Which orbitals need the T2′ condition

Example 1: the molecule C₃H₄OS (SMILES C#CSOC), in STO-3G

The molecule C₃H₄OS (SMILES C#CSOC, with its heavy atoms numbered from the left). Its nuclei are fixed at these points, in Å:
C1 0.042 −0.816 −2.302
C2 −0.017 −0.056 −1.371
S −0.135 0.969 −0.03
O 0.571 0.048 1.157
C5 −0.233 −0.934 1.764
H6 0.118 −1.462 −3.125
H7 −1.119 −0.496 2.233
H8 −0.546 −1.692 1.038
H9 0.39 −1.398 2.528
We keep 28 electrons in 24 localized RHF/STO-3G orbitals, and freeze 18 core electrons. Filled in Hartree–Fock: 1 = σ(C1–C2), 2 = π(C1–C2), 3 = π′(C1–C2), 4 = σ(C1–H6), 5 = σ(C2–S), 6 = sp(S), 7 = p(S), 8 = σ(S–O), 9 = sp(O), 10 = p(O), 11 = σ(O–C5), 12 = σ(C5–H7), 13 = σ(C5–H8), 14 = σ(C5–H9). Empty: 15 = σ*(C1–C2), 16 = π*(C1–C2), 17 = π*′(C1–C2), 18 = σ*(C1–H6), 19 = σ*(C2–S), 20 = σ*(S–O), 21 = σ*(O–C5), 22 = σ*(C5–H7), 23 = σ*(C5–H8), 24 = σ*(C5–H9).

H is the Hamiltonian in these orbitals, defined by its integrals rounded to doubles, and E₀ is its lowest singlet energy, in this finite basis and not the continuum. Energies are in millihartree, measured from the Hartree–Fock energy, rounded to −581.43873 hartree. Hartree–Fock means the solution that our iterations reach, which need not be the lowest. Bounds are proved, rounding errors included, and other numbers are only computed. The bounds are rounded outwards, and the windows between them come from the printed numbers, as do percentages. A solve can stop short of its optimum, usually by under 0.1 millihartree, so two solves of the same program can differ slightly.

A lower bound L comes from a semidefinite program that writes H − L as a sum of squares, plus terms that vanish at this electron number and spin. The P, Q and G conditions supply the squares O†O in which O is a sum of terms a_p a_q (P), of terms a†_p a†_q (Q), or of terms a†_p a_q and a constant (G). The T2′ condition supplies (C + u)†(C + u) + (C + v)(C + v)†, whose three-body parts cancel. Here C is a sum of cubic terms a†_p a_q a_r, and u and v are sums of single annihilators. We use the doublet part of T2′, in which C has spin ½ and is a sum of terms E_pq a_r, where E_pq = a†_p↑ a_q↑ + a†_p↓ a_q↓. The dual program minimizes the energy over one- and two-electron density matrices that give the vanishing terms a zero mean and no allowed square a negative one. No real state need have these relaxed density matrices. A square's mean is a quadratic form in its coefficients, so each condition says that this form's matrix has no negative eigenvalue. To write it, we normal-order the terms with respect to Hartree–Fock, and count distinct products of spin-orbital operators as orthonormal.

An upper bound comes from a trial state, for which we try two or more choices of orbitals and starting point, suggested by a rough solve with T2′, and keep the most promising. Apart from the bound, we compute the state's second-order perturbation correction, from a random sample of its terms if there are too many to sum.

A selected-CI trial state of about 2 million determinants in localized orbitals gives E₀ ≤ −309.9, and second-order perturbation theory would lower its energy by 0.67. P, Q and G give E₀ ≥ −395.4, so the window between the bounds is 85.5 wide.

The whole T2′ matrix has rows for 24³ = 13824 index triples pqr. It gives E₀ ≥ −314.1, a window of 4.2. To see which orbitals it needs, we now allow only the triples with at least two indices in a set A, and let u and v range over all orbitals. Each round tries adding each group of orbitals to A, and keeps the change that gains most. We stop once we have 94% of the whole matrix's gain or 70% of its triples, or when only one group is left. A group's change in occupation is the sum of |occupation − Hartree–Fock occupation| over its orbitals.
group | orbitals | change in occupation in the trial state | in the relaxed density matrices of P, Q and G
σ(C1–C2) | 1, 15 | 0.037 | 0.049
π(C1–C2) | 2, 3, 16, 17 | 0.330 | 0.418
σ(C1–H6) | 4, 18 | 0.042 | 0.059
σ(C2–S) | 5, 19 | 0.059 | 0.088
filled(S) | 6, 7 | 0.020 | 0.048
σ(S–O) | 8, 20 | 0.093 | 0.135
filled(O) | 9, 10 | 0.018 | 0.042
σ(O–C5) | 11, 21 | 0.060 | 0.081
C5–H bonds | 12–14, 22–24 | 0.135 | 0.186

Before trying a change, we find the lowest and the fifth-lowest eigenvalue of the enlarged T2′ matrix at the present relaxed density matrices, in thousandths. A negative eigenvalue is a violation, and any above −0.05 is shown as 0. We also find the excess pair energy: how much lower the relaxed density matrices put the mean of H's double excitations ij → ab, from occupied to empty orbitals, than the trial state does. It counts the excitations whose four indices would contain an allowed triple for the first time. We leave it out where it is negligible for every change, and altogether if the relaxed one-electron density matrix, with either none or all of the triples, is far from the trial state's.

Round 1, with A empty.
change | new triples | lowest eigenvalue | fifth | excess pair energy
σ(C1–C2) | 272 | −2.9 | −1.2 | 8.9
π(C1–C2) | 1024 | −10.8 | −8.1 | 28.1
σ(C1–H6) | 272 | −5.6 | −4.9 | 7.6
σ(C2–S) | 272 | −4.9 | −3.8 | 12.6
filled(S) | 272 | −0.4 | 0 | 4.4
σ(S–O) | 272 | −1.7 | −0.2 | 9.7
filled(O) | 272 | 0 | 0 | 3.0
σ(O–C5) | 272 | −3.8 | −2.6 | 10.0
C5–H bonds | 2160 | −19.9 | −15.8 | 23.5
Gains (here and below, from the unrounded bounds), largest first: C5–H bonds 17.3, π(C1–C2) 7.0, σ(C1–H6) 2.7, σ(C2–S) 0.77, σ(O–C5) 0.71, σ(C1–C2) 0.38, σ(S–O) 0.02, filled(S) 0.00, filled(O) 0.00.
We add C5–H bonds, which allows 6³ + 3·6²·18 = 2160 triples and gives E₀ ≥ −378.2, a window of 68.3.

Round 2, with A = {12–14, 22–24}.
change | new triples | lowest eigenvalue | fifth | excess pair energy
σ(C1–C2) | 1424 | −3.7 | −2.4 | 9.0
π(C1–C2) | 3040 | −13.6 | −9.2 | 28.6
σ(C1–H6) | 1424 | −7.9 | −5.8 | 7.6
σ(C2–S) | 1424 | −6.4 | −4.9 | 13.1
filled(S) | 1424 | −2.7 | −1.8 | 5.1
σ(S–O) | 1424 | −6.9 | −5.0 | 11.4
filled(O) | 1424 | −5.2 | −3.5 | 6.2
σ(O–C5) | 1424 | −6.8 | −5.1 | 8.7
Gains, largest first: π(C1–C2) 8.5, σ(O–C5) 7.8, σ(S–O) 4.4, filled(O) 4.0, σ(C1–H6) 3.0, σ(C2–S) 2.1, filled(S) 1.1, σ(C1–C2) 0.79.
We add π(C1–C2), which allows 10³ + 3·10²·14 = 5200 triples and gives E₀ ≥ −369.6, a window of 59.7.

Round 3, with A = {2, 3, 12–14, 16, 17, 22–24}.
change | new triples | lowest eigenvalue | fifth | excess pair energy
σ(C1–C2) | 1712 | −8.6 | −5.8 | 5.8
σ(C1–H6) | 1712 | −7.6 | −6.5 | 4.1
σ(C2–S) | 1712 | −11.4 | −7.7 | 10.7
filled(S) | 1712 | −8.4 | −4.9 | 7.9
σ(S–O) | 1712 | −11.9 | −8.4 | 13.7
filled(O) | 1712 | −5.0 | −3.7 | 6.5
σ(O–C5) | 1712 | −7.1 | −5.2 | 8.5
Gains, largest first: σ(C2–S) 10.7, σ(S–O) 9.4, σ(C1–H6) 8.7, σ(O–C5) 8.7, σ(C1–C2) 8.4, filled(S) 5.8, filled(O) 5.0.
We add σ(C2–S), which allows 12³ + 3·12²·12 = 6912 triples and gives E₀ ≥ −359.0, a window of 49.1.

Round 4, with A = {2, 3, 5, 12–14, 16, 17, 19, 22–24}.
change | new triples | lowest eigenvalue | fifth | excess pair energy
σ(C1–C2) | 1712 | −8.2 | −6.0 | 4.8
σ(C1–H6) | 1712 | −9.2 | −6.8 | 4.3
filled(S) | 1712 | −4.9 | −3.8 | 3.6
σ(S–O) | 1712 | −9.2 | −6.7 | 10.9
filled(O) | 1712 | −4.5 | −3.0 | 7.2
σ(O–C5) | 1712 | −6.9 | −5.2 | 8.2
Gains, largest first: σ(S–O) 12.6, σ(C1–C2) 10.7, σ(C1–H6) 10.3, σ(O–C5) 9.6, filled(O) 6.1, filled(S) 5.8.
We add σ(S–O), which allows 14³ + 3·14²·10 = 8624 triples and gives E₀ ≥ −346.4, a window of 36.5.

Round 5, with A = {2, 3, 5, 8, 12–14, 16, 17, 19, 20, 22–24}.
change | new triples | lowest eigenvalue | fifth | excess pair energy
σ(C1–C2) | 1616 | −7.1 | −5.0 | 4.2
σ(C1–H6) | 1616 | −8.1 | −5.3 | 3.6
filled(S) | 1616 | −3.3 | −2.4 | 0.7
filled(O) | 1616 | −3.7 | −1.9 | 3.4
σ(O–C5) | 1616 | −6.4 | −3.8 | 5.0
Gains, largest first: σ(O–C5) 11.0, σ(C1–C2) 10.0, σ(C1–H6) 9.9, filled(O) 4.9, filled(S) 4.6.
We add σ(O–C5), which allows 16³ + 3·16²·8 = 10240 triples and gives E₀ ≥ −335.4, a window of 25.5.

So 74% of the triples gain 60.0 of the possible 81.3, or 74%.

Example 2: [HC≡C···CH₃···SH]⁻ with C1 1.75 Å from C5 and 2.50 Å from S (singlet), in STO-3G

The definitions and methods carry over from above, with every symbol now referring to this example.

The reacting complex [HC≡C···CH₃···SH]⁻, with C1 1.75 Å from C5 and 2.50 Å from S, in a straight line. Its nuclei are fixed at these points, in Å:
C1 0.03 0.278 0
H2 −1.038 0.118 0
H3 0.567 0.139 −0.927
H4 0.567 0.139 0.927
C5 0.007 2.028 0
C6 −0.009 3.222 0
H7 −0.023 4.271 0
S 0.064 −2.221 0
H9 −1.261 −2.294 0
We keep 24 electrons in 21 localized RHF/STO-3G orbitals, and freeze 16 core electrons. Filled in Hartree–Fock: 1 = σ(C1–H2), 2 = σ(C1–H3), 3 = σ(C1–H4), 4 = σ(C1–C5), 5 = σ(C5–C6), 6 = π(C5–C6), 7 = πz(C5–C6), 8 = σ(C6–H7), 9 = s(S), 10 = p(S), 11 = pz(S), 12 = σ(S–H9). Empty: 13 = σ*(C1–H2), 14 = σ*(C1–H3), 15 = σ*(C1–H4), 16 = σ*(C1–C5), 17 = σ*(C5–C6), 18 = π*(C5–C6), 19 = πz*(C5–C6), 20 = σ*(C6–H7), 21 = σ*(S–H9).

Energies are in millihartree, measured from the Hartree–Fock energy, rounded to −507.90845 hartree.

A selected-CI trial state of about 1 million determinants in localized orbitals gives E₀ ≤ −266.0, and second-order perturbation theory would lower its energy by 0.23. P, Q and G give E₀ ≥ −339.4, so the window between the bounds is 73.4 wide.

The whole T2′ matrix has rows for 21³ = 9261 index triples pqr. It gives E₀ ≥ −269.4, a window of 3.4. To see which orbitals it needs, we now allow only the triples with at least two indices in a set A, and let u and v range over all orbitals. Each round tries adding each group of orbitals to A, and also loosening the rule so that a triple needs one index fewer in A, and keeps the change that gains most per new triple. Where two tries are the same up to symmetry, we may solve just one.
group | orbitals | change in occupation in the trial state | in the relaxed density matrices of P, Q and G
σ(C1–H2) | 1, 13 | 0.045 | 0.064
σ(C1–H3) | 2, 14 | 0.045 | 0.064
σ(C1–H4) | 3, 15 | 0.045 | 0.064
σ(C1–C5) | 4, 16 | 0.097 | 0.150
σ(C5–C6) | 5, 17 | 0.035 | 0.048
π(C5–C6) | 6, 7, 18, 19 | 0.317 | 0.418
σ(C6–H7) | 8, 20 | 0.042 | 0.061
s(S) | 9 | 0.006 | 0.008
p(S) | 10 | 0.015 | 0.072
pz(S) | 11 | 0.001 | 0.005
σ(S–H9) | 12, 21 | 0.054 | 0.069

Round 1, with A empty.
change | new triples | lowest eigenvalue | fifth | excess pair energy
σ(C1–H2) | 236 | −6.3 | −3.3 | 6.2
σ(C1–H3) | 236 | −6.3 | −3.3 | 6.0
σ(C1–H4) | 236 | −6.3 | −3.3 | 6.0
σ(C1–C5) | 236 | −8.3 | −6.3 | 18.8
σ(C5–C6) | 236 | −2.9 | −0.8 | 9.1
π(C5–C6) | 880 | −15.2 | −13.4 | 29.6
σ(C6–H7) | 236 | −6.1 | −4.6 | 7.6
s(S) | 61 | 0 | 0 | 0.3
p(S) | 61 | 0 | 0 | 3.1
pz(S) | 61 | −0.6 | 0 | 0.5
σ(S–H9) | 236 | −7.0 | −2.1 | 3.0
Gains (here and below, from the unrounded bounds), largest first: π(C5–C6) 9.8, σ(C6–H7) 2.3, σ(C1–H2) 1.8, σ(C1–H3) 1.8, σ(C1–H4) 1.8, σ(C1–C5) 1.4, σ(S–H9) 0.65, σ(C5–C6) 0.37, s(S) 0.00, p(S) 0.00, pz(S) 0.00.
We add π(C5–C6), which allows 4³ + 3·4²·17 = 880 triples and gives E₀ ≥ −329.6, a window of 63.6.

Round 2, with A = {6, 7, 18, 19}.
change | new triples | lowest eigenvalue | fifth | excess pair energy
σ(C1–H2) | 956 | −10.9 | −7.1 | 8.0
σ(C1–H3) | 956 | −10.6 | −6.9 | 7.8
σ(C1–H4) | 956 | −10.7 | −6.9 | 7.8
σ(C1–C5) | 956 | −14.3 | −9.6 | 14.4
σ(C5–C6) | 956 | −7.9 | −5.2 | 4.8
σ(C6–H7) | 956 | −8.1 | −6.2 | 3.2
s(S) | 445 | −0.6 | −0.2 | 0.4
p(S) | 445 | −6.6 | −1.9 | 3.2
pz(S) | 445 | −1.2 | −0.6 | 0.6
σ(S–H9) | 956 | −7.6 | −5.1 | 3.0
looser rule | 3468 | −18.3 | −12.0 | 5.0
Gains, largest first: looser rule 16.4, σ(C1–C5) 8.9, σ(C6–H7) 7.7, σ(C5–C6) 6.8, σ(C1–H2) 4.4, σ(C1–H3) 4.4, σ(C1–H4) 4.4, σ(S–H9) 1.1, p(S) 0.70, pz(S) 0.09, s(S) 0.06.
We add σ(C1–C5), which allows 6³ + 3·6²·15 = 1836 triples and gives E₀ ≥ −320.6, a window of 54.6.

Round 3, with A = {4, 6, 7, 16, 18, 19}.
change | new triples | lowest eigenvalue | fifth | excess pair energy
σ(C1–H2) | 1172 | −11.6 | −8.3 | 8.9
σ(C1–H3) | 1172 | −11.6 | −8.2 | 8.5
σ(C1–H4) | 1172 | −11.6 | −8.2 | 8.5
σ(C5–C6) | 1172 | −7.8 | −5.4 | 4.4
σ(C6–H7) | 1172 | −9.1 | −6.4 | 3.4
s(S) | 565 | −1.4 | −0.6 | 0.5
p(S) | 565 | −5.9 | −4.4 | 3.7
pz(S) | 565 | −1.1 | −0.7 | 0.6
σ(S–H9) | 1172 | −10.0 | −6.7 | 3.2
looser rule | 4050 | −19.1 | −12.7 | 8.1
Gains, largest first: looser rule 25.3, σ(C5–C6) 10.4, σ(C6–H7) 9.8, σ(C1–H2) 8.5, σ(C1–H3) 8.4, σ(C1–H4) 8.4, p(S) 2.7, σ(S–H9) 2.2, s(S) 0.25, pz(S) 0.12.
We add σ(C5–C6), which allows 8³ + 3·8²·13 = 3008 triples and gives E₀ ≥ −310.2, a window of 44.2.

Round 4, with A = {4–7, 16–19}.
change | new triples | lowest eigenvalue | fifth | excess pair energy
σ(C1–H2) | 1292 | −11.6 | −8.1 | 8.8
σ(C1–H3) | 1292 | −11.4 | −8.0 | 8.4
σ(C1–H4) | 1292 | −11.4 | −8.0 | 8.4
σ(C6–H7) | 1292 | −8.1 | −4.4 | 2.0
s(S) | 637 | −1.2 | −0.6 | 0.5
p(S) | 637 | −5.1 | −4.3 | 3.5
pz(S) | 637 | −1.0 | −0.7 | 0.6
σ(S–H9) | 1292 | −9.6 | −6.4 | 3.1
looser rule | 4056 | −16.0 | −9.2 | 7.4
Gains, largest first: looser rule 19.7, σ(C6–H7) 9.4, σ(C1–H2) 8.5, σ(C1–H3) 8.5, σ(C1–H4) 8.5, p(S) 2.7, σ(S–H9) 2.4, s(S) 0.26, pz(S) 0.13.
We add σ(C6–H7), which allows 10³ + 3·10²·11 = 4300 triples and gives E₀ ≥ −300.8, a window of 34.8.

Round 5, with A = {4–8, 16–20}.
change | new triples | lowest eigenvalue | fifth | excess pair energy
σ(C1–H2) | 1316 | −11.1 | −7.9 | 8.7
σ(C1–H3) | 1316 | −11.0 | −7.7 | 8.3
σ(C1–H4) | 1316 | −11.0 | −7.7 | 8.3
s(S) | 661 | −1.0 | −0.6 | 0.5
p(S) | 661 | −4.8 | −3.5 | 3.2
pz(S) | 661 | −1.0 | −0.7 | 0.5
σ(S–H9) | 1316 | −8.4 | −6.0 | 3.1
looser rule | 3630 | −13.0 | −7.9 | 7.0
Gains, largest first: looser rule 13.1, σ(C1–H2) 8.3, σ(C1–H3) 8.3, σ(C1–H4) 8.3, σ(S–H9) 2.6, p(S) 2.3, s(S) 0.26, pz(S) 0.16.
We add σ(C1–H2), which allows 12³ + 3·12²·9 = 5616 triples and gives E₀ ≥ −292.5, a window of 26.5.

Round 6, with A = {1, 4–8, 13, 16–20}.
change | new triples | lowest eigenvalue | fifth | excess pair energy
σ(C1–H3) | 1244 | −10.4 | −7.1 | 5.6
σ(C1–H4) | 1244 | −10.4 | −7.1 | 5.6
s(S) | 637 | −1.1 | −0.7 | 0.4
p(S) | 637 | −5.2 | −3.8 | 2.6
pz(S) | 637 | −1.1 | −0.7 | 0.6
σ(S–H9) | 1244 | −8.1 | −5.5 | 2.8
looser rule | 2916 | −10.3 | −7.6 | 5.0
Gains, largest first: looser rule 14.8, σ(C1–H3) 11.0, σ(C1–H4) 11.0, σ(S–H9) 3.0, p(S) 2.8, s(S) 0.45, pz(S) 0.25.
We add σ(C1–H3), which allows 14³ + 3·14²·7 = 6860 triples and gives E₀ ≥ −281.5, a window of 15.5.

So 74% of the triples gain 57.9 of the possible 70.0, or 83%.

Example 3: methanesulfenic acid with its S–O bond stretched to 1.90 Å, in 6-31G

The definitions and methods carry over from above, with every symbol now referring to this example.

Methanesulfenic acid (CH₄OS, SMILES CSO), with its S–O bond stretched from 1.66 to 1.90 Å. Its nuclei are fixed at these points, in Å:
C 0.01 0.387 −1.437
S 0.013 −0.649 0.054
O −0.129 0.684 1.399
H4 −0.878 1.01 −1.435
H5 −0.012 −0.299 −2.277
H6 0.91 0.994 −1.472
H7 0.742 0.887 1.758
We keep 20 electrons in 32 localized RHF/6-31G orbitals, and freeze 14 core electrons. Filled in Hartree–Fock: 1 = σ(C–S), 2 = σ(C–H4), 3 = σ(C–H5), 4 = σ(C–H6), 5 = s(S), 6 = p(S), 7 = σ(S–O), 8 = sp(O), 9 = p(O), 10 = σ(O–H7). Empty: 11 = σ*(C–S), 12 = σ*(C–H4), 13 = σ*(C–H5), 14 = σ*(C–H6), 15 = σ*(S–O), 16 = σ*(O–H7). Outer (empty, and beyond the valence shells): 17–20 = s, px, py, pz on C; 21–24 = s, px, py, pz on S; 25–28 = s, px, py, pz on O; 29 = s on H4; 30 = s on H5; 31 = s on H6; 32 = s on H7.

Energies are in millihartree, measured from the Hartree–Fock energy, rounded to −512.43696 hartree.

A selected-CI trial state of about 500,000 determinants in localized orbitals gives E₀ ≤ −307.5, and second-order perturbation theory would lower its energy by 6.7. P, Q and G give E₀ ≥ −401.0, so the window between the bounds is 93.5 wide.

The whole T2′ matrix has rows for 32³ = 32768 index triples pqr. It gives E₀ ≥ −317.2, a window of 9.7. To see which orbitals it needs, we now allow only the triples with all three indices in a set A, and let u and v range over all orbitals. Each round tries adding each group of orbitals to A, and keeps the change that gains most.
group | orbitals | change in occupation in the trial state | in the relaxed density matrices of P, Q and G
σ(C–S) | 1, 11 | 0.075 | 0.111
C–H bonds | 2–4, 12–14 | 0.145 | 0.216
filled(S) | 5, 6 | 0.039 | 0.096
σ(S–O) | 7, 15 | 0.153 | 0.219
filled(O) | 8, 9 | 0.042 | 0.085
σ(O–H7) | 10, 16 | 0.052 | 0.070
outer(C) | 17–20 | 0.014 | 0.026
outer(S) | 21–24 | 0.025 | 0.051
outer(O) | 25–28 | 0.040 | 0.054
outer(H) | 29–32 | 0.009 | 0.017

We start with C–H bonds and σ(S–O), where the trial state changes the occupations most. That allows 8³ = 512 triples and gives E₀ ≥ −399.3, a window of 91.8.

Round 1, with A = {2–4, 7, 12–15}.
change | new triples | lowest eigenvalue | fifth | excess pair energy
σ(C–S) | 488 | −11.4 | −8.4 | 14.4
filled(S) | 488 | −4.1 | −3.1 | 7.2
filled(O) | 488 | −1.5 | −0.9 | 5.3
σ(O–H7) | 488 | −2.3 | −0.6 | 6.2
outer(C) | 1216 | −4.1 | −2.4 | 6.7
outer(S) | 1216 | −1.9 | −1.2 | 4.7
outer(O) | 1216 | −1.3 | −0.7 | 5.2
outer(H) | 1216 | −2.4 | −1.2 | 2.9
Gains (here and below, from the unrounded bounds), largest first: σ(C–S) 6.8, outer(C) 3.0, outer(H) 1.5, filled(S) 0.80, outer(S) 0.43, filled(O) 0.18, outer(O) 0.16, σ(O–H7) 0.07.
We add σ(C–S), which allows 10³ = 1000 triples and gives E₀ ≥ −392.5, a window of 85.0.

Round 2, with A = {1–4, 7, 11–15}.
change | new triples | lowest eigenvalue | fifth | excess pair energy
filled(S) | 728 | −7.8 | −5.0 | 12.9
filled(O) | 728 | −4.9 | −2.9 | 4.7
σ(O–H7) | 728 | −2.6 | −1.2 | 6.5
outer(C) | 1744 | −5.0 | −3.7 | 7.7
outer(S) | 1744 | −4.9 | −2.8 | 7.9
outer(O) | 1744 | −2.6 | −1.5 | 5.7
outer(H) | 1744 | −2.3 | −1.5 | 3.1
Gains, largest first: outer(C) 7.8, filled(S) 4.3, outer(H) 2.9, outer(S) 2.7, filled(O) 0.98, outer(O) 0.69, σ(O–H7) 0.19.
We add outer(C), which allows 14³ = 2744 triples and gives E₀ ≥ −384.7, a window of 77.2.

Round 3, with A = {1–4, 7, 11–15, 17–20}.
change | new triples | lowest eigenvalue | fifth | excess pair energy
filled(S) | 1352 | −8.8 | −6.1 | 13.0
filled(O) | 1352 | −4.9 | −2.9 | 4.6
σ(O–H7) | 1352 | −2.8 | −1.5 | 6.6
outer(S) | 3088 | −5.9 | −3.8 | 8.2
outer(O) | 3088 | −3.0 | −1.8 | 5.9
outer(H) | 3088 | −3.3 | −2.0 | 2.9
Gains, largest first: filled(S) 7.3, outer(H) 5.9, outer(S) 5.0, filled(O) 1.7, outer(O) 1.3, σ(O–H7) 0.35.
We add filled(S), which allows 16³ = 4096 triples and gives E₀ ≥ −377.4, a window of 69.9.

Round 4, with A = {1–7, 11–15, 17–20}.
change | new triples | lowest eigenvalue | fifth | excess pair energy
filled(O) | 1736 | −8.9 | −5.1 | 5.0
σ(O–H7) | 1736 | −4.7 | −3.0 | 6.9
outer(S) | 3904 | −10.5 | −6.1 | 9.1
outer(O) | 3904 | −4.4 | −3.1 | 5.7
outer(H) | 3904 | −3.5 | −2.1 | 2.8
Gains, largest first: outer(S) 12.2, outer(H) 7.1, filled(O) 3.7, outer(O) 3.0, σ(O–H7) 1.1.
We add outer(S), which allows 20³ = 8000 triples and gives E₀ ≥ −365.1, a window of 57.6.

Round 5, with A = {1–7, 11–15, 17–24}.
change | new triples | lowest eigenvalue | fifth | excess pair energy
filled(O) | 2648 | −9.3 | −5.7 | 4.8
σ(O–H7) | 2648 | −6.1 | −3.8 | 7.2
outer(O) | 5824 | −6.1 | −4.2 | 5.3
outer(H) | 5824 | −3.5 | −2.1 | 2.7
Gains, largest first: outer(H) 8.7, outer(O) 6.4, filled(O) 5.6, σ(O–H7) 2.5.
We add outer(H), which allows 24³ = 13824 triples and gives E₀ ≥ −356.5, a window of 49.0.

Round 6, with A = {1–7, 11–15, 17–24, 29–32}.
change | new triples | lowest eigenvalue | fifth | excess pair energy
filled(O) | 3752 | −9.4 | −4.8 | 4.9
σ(O–H7) | 3752 | −6.8 | −3.9 | 8.1
outer(O) | 8128 | −6.1 | −4.4 | 5.4
Gains, largest first: outer(O) 7.9, filled(O) 6.5, σ(O–H7) 3.4.
We add outer(O), which allows 28³ = 21952 triples and gives E₀ ≥ −348.6, a window of 41.1.

Round 7, with A = {1–7, 11–15, 17–32}.
change | new triples | lowest eigenvalue | fifth | excess pair energy
filled(O) | 5048 | −7.9 | −5.5 | 12.1
σ(O–H7) | 5048 | −10.5 | −5.5 | 11.2
Gains, largest first: filled(O) 11.6, σ(O–H7) 9.9.
We add filled(O), which allows 30³ = 27000 triples and gives E₀ ≥ −337.0, a window of 29.5.

So 82% of the triples gain 64.0 of the possible 83.8, or 76%.